Ising diamond chain, with J₁, J₂, J₃, J₄, J₅ and h

Each cell of an infinite diamond chain has spins a, b and c, each ±1. A prime marks a spin of the previous cell. The energy is the sum over cells of w = J₁bc + J₂(ab + ac′) + J₃(ac + ab′) + J₄aa′ + J₅(bc′ + cb′) − h(a + b + c). Bound the least energy per cell, E₀, over all sequences, for (J₁, J₂, J₃, J₄, J₅, h) = (1, 2, 2, 2, 2, 4), (3, 2, −2, 2, 2, 7) and (3, 1, 3, 1, −2, 1).

A sequence is a walk v → v′ on 8 states, the last cell, and w(x) is the cost of appending x. For any function u, u(v′) − u(v) telescopes, so E₀ ≥ min [w + u(v′) − u(v)] over all steps. Any cycle's mean cost is an upper bound, and the best u reaches the minimum mean cycle.

For (1, 2, 2, 2, 2, 4), no step is cheaper than appending +++ to −−−, so E₀ ≥ 1 − 2 − 4 − 12 = −17. Let fₖ(v) = min [w + fₖ₋₁(v′)], with f₀ = 0, be the least cost of k steps from v.

v | w(+++) | w(++−) | w(+−+) | w(+−−) | w(−++) | w(−+−) | w(−−+) | w(−−−) | f₁ | f₂ | f₃ | f₄
+++ | 3 | 1 | 1 | 3 | −9 | −3 | −3 | 7 | −9 | −14 | −23 | −32
++− | −5 | −7 | 1 | 3 | −9 | −3 | 5 | 15 | −9 | −16 | −23 | −32
+−+ | −5 | 1 | −7 | 3 | −9 | 5 | −3 | 15 | −9 | −16 | −23 | −32
+−− | −13 | −7 | −7 | 3 | −9 | 5 | 5 | 23 | −13 | −22 | −27 | −36
−++ | −1 | −3 | −3 | −1 | −5 | 1 | 1 | 11 | −5 | −14 | −23 | −28
−+− | −9 | −11 | −3 | −1 | −5 | 1 | 9 | 19 | −11 | −20 | −27 | −34
−−+ | −9 | −3 | −11 | −1 | −5 | 9 | 1 | 19 | −11 | −20 | −27 | −34
−−− | −17 | −11 | −11 | −1 | −5 | 9 | 9 | 27 | −17 | −26 | −31 | −40

Cutting the walk into free pieces of k steps gives E₀ ≥ min fₖ/k = −17, −13, −31/3, −10. Karp's algorithm finds the cycle (+++ −++ +−−), which gives E₀ ≤ −23/3, leaving gaps of 27%, 15%, 7.7%, 6.7%. Gaps are relative to the full range of the energy per cell, from the minimum to the maximum mean cycle, 104/3. Take u = min [fₖ + (23/3)k] over k = 0 to 4. Then no excess Δ = w + u(v′) − u(v) + 23/3 is negative:

v | u | Δ(+++) | Δ(++−) | Δ(+−+) | Δ(+−−) | Δ(−++) | Δ(−+−) | Δ(−−+) | Δ(−−−)
+++ | −4/3 | 32/3 | 26/3 | 26/3 | 16/3 | 0 | 4/3 | 4/3 | 16/3
++− | −4/3 | 8/3 | 2/3 | 26/3 | 16/3 | 0 | 4/3 | 28/3 | 40/3
+−+ | −4/3 | 8/3 | 26/3 | 2/3 | 16/3 | 0 | 28/3 | 4/3 | 40/3
+−− | −20/3 | 0 | 6 | 6 | 32/3 | 16/3 | 44/3 | 44/3 | 80/3
−++ | 0 | 16/3 | 10/3 | 10/3 | 0 | 8/3 | 4 | 4 | 8
−+− | −14/3 | 2 | 0 | 8 | 14/3 | 22/3 | 26/3 | 50/3 | 62/3
−−+ | −14/3 | 2 | 8 | 0 | 14/3 | 22/3 | 50/3 | 26/3 | 62/3
−−− | −32/3 | 0 | 6 | 6 | 32/3 | 40/3 | 68/3 | 68/3 | 104/3

Δ vanishes along +−− → +++ → −++ → +−−, which repeats (+++ −++ +−−), so E₀ = (3J₁ − 2J₂ − 2J₃ − J₄ − 2J₅ − 3h)/3 = −23/3. No other cycle ties. A cheapest fault, …(+++ −++ +−−) +++ −+− ++− −++ +−− (+++ −++ +−−)…, pays 4/3 on +++ → −+−. Now vary h ≥ 0 alone. As E₀ is concave, certificates at the crossings and limits (not shown) prove the whole table.

a ground state | E₀ | range
(++− −+−) | −7 | 0 ≤ h ≤ 10/3
(+++ −++ +−−) | (−11 − 3h)/3 | 10/3 ≤ h ≤ 20/3
(+++ −++) | 3 − 2h | 20/3 ≤ h ≤ 12
(+++) | 15 − 3h | h ≥ 12

For (3, 2, −2, 2, 2, 7), no step is cheaper than appending +++ to −+−, so E₀ ≥ 3 − 4 − 2 − 21 = −24.

v | w(+++) | w(++−) | w(+−+) | w(+−−) | w(−++) | w(−+−) | w(−−+) | w(−−−) | f₁ | f₂ | f₃ | f₄
+++ | −12 | −4 | −12 | 8 | −2 | −2 | 6 | 18 | −12 | −26 | −38 | −52
++− | −20 | −12 | −12 | 8 | −2 | −2 | 14 | 26 | −20 | −32 | −46 | −58
+−+ | −12 | 4 | −12 | 16 | −10 | −2 | −2 | 18 | −12 | −26 | −38 | −52
+−− | −20 | −4 | −12 | 16 | −10 | −2 | 6 | 26 | −20 | −32 | −46 | −58
−++ | −16 | −8 | −16 | 4 | 2 | 2 | 10 | 22 | −16 | −28 | −42 | −54
−+− | −24 | −16 | −16 | 4 | 2 | 2 | 18 | 30 | −24 | −36 | −50 | −62
−−+ | −16 | 0 | −16 | 12 | −6 | 2 | 2 | 22 | −16 | −28 | −42 | −54
−−− | −24 | −8 | −16 | 12 | −6 | 2 | 10 | 30 | −24 | −36 | −50 | −62

So E₀ ≥ min fₖ/k = −24, −18, −50/3, −31/2. Karp's algorithm finds the cycle (+++ −+−), which gives E₀ ≤ −13, leaving gaps of 26%, 12%, 8.5%, 5.8%. Gaps are relative to the full range, 43. Take u = min [fₖ + 13k] over k = 0 to 4. Then no excess Δ = w + u(v′) − u(v) + 13 is negative:

v | u | Δ(+++) | Δ(++−) | Δ(+−+) | Δ(+−−) | Δ(−++) | Δ(−+−) | Δ(−−+) | Δ(−−−)
+++ | 0 | 1 | 2 | 1 | 14 | 8 | 0 | 16 | 20
++− | −7 | 0 | 1 | 8 | 21 | 15 | 7 | 31 | 35
+−+ | 0 | 1 | 10 | 1 | 22 | 0 | 0 | 8 | 20
+−− | −7 | 0 | 9 | 8 | 29 | 7 | 7 | 23 | 35
−++ | −3 | 0 | 1 | 0 | 13 | 15 | 7 | 23 | 27
−+− | −11 | 0 | 1 | 8 | 21 | 23 | 15 | 39 | 43
−−+ | −3 | 0 | 9 | 0 | 21 | 7 | 7 | 15 | 27
−−− | −11 | 0 | 9 | 8 | 29 | 15 | 15 | 31 | 43

Δ vanishes along −+− → +++ → −+−, which repeats (+++ −+−), so E₀ = J₃ − J₂ − J₄ − h = −13. The only other such cycle, (+−+ −++), shares no state with it, so there is no residual entropy. Now vary J₃ alone.

a ground state | E₀ | range
(+++ +−+ −+−) | (6J₃ − 26)/3 | J₃ ≤ −7/3
(+++ −+−) | J₃ − 11 | −7/3 ≤ J₃ ≤ −1
(++−) | −12 | −1 ≤ J₃ ≤ 5
(−++) | −2 − 2J₃ | J₃ ≥ 5

For (3, 1, 3, 1, −2, 1), no step is cheaper than appending ++− to −−+, so E₀ ≥ −3 + 2 − 6 − 1 − 4 − 1 = −13.

v | w(+++) | w(++−) | w(+−+) | w(+−−) | w(−++) | w(−+−) | w(−−+) | w(−−−) | f₁ | f₂ | f₃ | f₄
+++ | 5 | −1 | 3 | 9 | −11 | −5 | −9 | 9 | −11 | −22 | −33 | −46
++− | 7 | 1 | −3 | 3 | −5 | 1 | −11 | 7 | −11 | −24 | −35 | −48
+−+ | 3 | −11 | 1 | −1 | −1 | −3 | 1 | 11 | −11 | −22 | −35 | −46
+−− | 5 | −9 | −5 | −7 | 5 | 3 | −1 | 9 | −9 | −20 | −33 | −44
−++ | 3 | −3 | 1 | 7 | −9 | −3 | −7 | 11 | −9 | −20 | −31 | −44
−+− | 5 | −1 | −5 | 1 | −3 | 3 | −9 | 9 | −9 | −22 | −33 | −46
−−+ | 1 | −13 | −1 | −3 | 1 | −1 | 3 | 13 | −13 | −24 | −37 | −48
−−− | 3 | −11 | −7 | −9 | 7 | 5 | 1 | 11 | −11 | −22 | −35 | −46

So E₀ ≥ min fₖ/k = −13, −12, −37/3, −12. Karp's algorithm finds the cycle (++− −−+), which gives E₀ ≤ −12, leaving gaps of 4.3%, 0, 1.4%, 0. Gaps are relative to the full range, 23. Take u = min [fₖ + 12k] over k = 0 to 4. Then no excess Δ = w + u(v′) − u(v) + 12 is negative:

v | u | Δ(+++) | Δ(++−) | Δ(+−+) | Δ(+−−) | Δ(−++) | Δ(−+−) | Δ(−−+) | Δ(−−−)
+++ | 0 | 17 | 11 | 15 | 21 | 1 | 7 | 2 | 21
++− | 0 | 19 | 13 | 9 | 15 | 7 | 13 | 0 | 19
+−+ | 0 | 15 | 1 | 13 | 11 | 11 | 9 | 12 | 23
+−− | 0 | 17 | 3 | 7 | 5 | 17 | 15 | 10 | 21
−++ | 0 | 15 | 9 | 13 | 19 | 3 | 9 | 4 | 23
−+− | 0 | 17 | 11 | 7 | 13 | 9 | 15 | 2 | 21
−−+ | −1 | 14 | 0 | 12 | 10 | 14 | 12 | 15 | 26
−−− | 0 | 15 | 1 | 5 | 3 | 19 | 17 | 12 | 23

Δ vanishes along −−+ → ++− → −−+, which repeats (++− −−+), so E₀ = 2J₂ + 2J₅ − J₁ − 2J₃ − J₄ = −12. No other cycle ties. A cheapest fault, …(++− −−+) ++− +−+ ++− −−+ (++− −−+)…, pays 9 on ++− → +−+ and 1 on +−+ → ++−, or 10 in all. Now vary h ≥ 0 alone.

a ground state | E₀ | range
(++− −−+) | −12 | 0 ≤ h ≤ 4
(−++) | −8 − h | 4 ≤ h ≤ 6
(+++ −++) | −2 − 2h | 6 ≤ h ≤ 10
(+++) | 8 − 3h | h ≥ 10